Bazley's bounds for two particles in a two-dimensional trap, with Lorentzian repulsion

Two particles in ℝ² have H = ½(p₁² + p₂² + r₁² + r₂²) + V in oscillator units, with V = 10/(4 + r²) at distance r. E is the lowest level with relative angular momentum 4 (as for bosons) and an unexcited centre of mass.

Bounds are rounded outwards (lower ones down, upper ones up). Gaps come from the printed numbers.

Write the state as f(r) times the free r⁴ exp(−r²/4). On f, H = 6 + K + V, and means ⟨…⟩ have the weight r⁹ exp(−r²/2). Here Krᵏ = k rᵏ − k(k + 8) rᵏ⁻², so Kr² = −20 + 2r² and Kr⁴ = −48r² + 4r⁴. ⟨Krᵏ⟩ = 0 gives ⟨r²⟩ = 10, ⟨r⁴⟩ = 120, ⟨r⁶⟩ = 1680, ⟨r⁸⟩ = 26880 and ⟨r¹⁰⟩ = 483840.

K has eigenfunctions f₀ = 1, f₁ = 1 − (1/10)r² and f₂ = 1 − (1/5)r² + (1/120)r⁴, at 0, 2 and 4, and ⟨f₁²⟩ = ⟨1 − (1/5)r² + (1/100)r⁴⟩ = 1 − 2 + 6/5 = 1/5 and ⟨f₂²⟩ = ⟨1 − (2/5)r² + (17/300)r⁴ − (1/300)r⁶ + (1/14400)r⁸⟩ = 1 − 4 + 34/5 − 28/5 + 28/15 = 1/15. If P projects on the first n, Schwarz's inequality gives Bazley's V ≥ P(PV⁻¹P)⁻¹P. K plus this smaller operator is an n × n matrix with all other levels untouched, so its levels are lower bounds. V⁻¹ = (4 + r²)/10 needs
⟨f₀|4 + r²|f₀⟩ = ⟨4 + r²⟩ = 4 + 10 = 14
⟨f₀|4 + r²|f₁⟩ = ⟨4 + (3/5)r² − (1/10)r⁴⟩ = 4 + 6 − 12 = −2
⟨f₁|4 + r²|f₁⟩ = ⟨4 + (1/5)r² − (4/25)r⁴ + (1/100)r⁶⟩ = 4 + 2 − 96/5 + 84/5 = 18/5
⟨f₀|4 + r²|f₂⟩ = ⟨4 + (1/5)r² − (1/6)r⁴ + (1/120)r⁶⟩ = 4 + 2 − 20 + 14 = 0
⟨f₁|4 + r²|f₂⟩ = ⟨4 − (1/5)r² − (14/75)r⁴ + (1/40)r⁶ − (1/1200)r⁸⟩ = 4 − 2 − 112/5 + 42 − 112/5 = −4/5
⟨f₂|4 + r²|f₂⟩ = ⟨4 − (3/5)r² − (13/75)r⁴ + (13/300)r⁶ − (11/3600)r⁸ + (1/14400)r¹⁰⟩ = 22/15.
Normalized, V⁻¹ ≈ [[1.400, −0.4472, 0], [−0.4472, 1.800, −0.6928], [0, −0.6928, 2.200]], which is inverted before rounding.
n = 1 gives the level 10/14 ≈ 0.714 < 2, so E − 6 ≥ 0.714.
For n = 2, inverting and adding K gives [[0.776, 0.193], [0.193, 2.603]], with lowest eigenvalue 1.6895 − √(0.9135² + 0.193²) ≈ 0.756 < 4, so E − 6 ≥ 0.755.
For n = 3, inverting and adding K gives [[0.785, 0.222, 0.070], [0.222, 2.695, 0.219], [0.070, 0.219, 4.523]], with lowest eigenvalue 0.759 < 6, so E − 6 ≥ 0.759.

Rayleigh–Ritz in the same functions gives upper bounds. Here are the bounds on E − 6, with gaps relative to V's shift of this level, about 0.760.
n | lower | upper | gap
1 | 0.714 | 0.788 | 9.7%
2 | 0.7557 | 0.7608 | 0.67%
4 | 0.75971 | 0.75988 | 0.022%
8 | 0.7598569 | 0.7598583 | 0.00018%
16 | 0.7598581845 | 0.7598581860 | 2.0×10⁻⁷%
Altogether 6.7598581845 ≤ E ≤ 6.7598581860.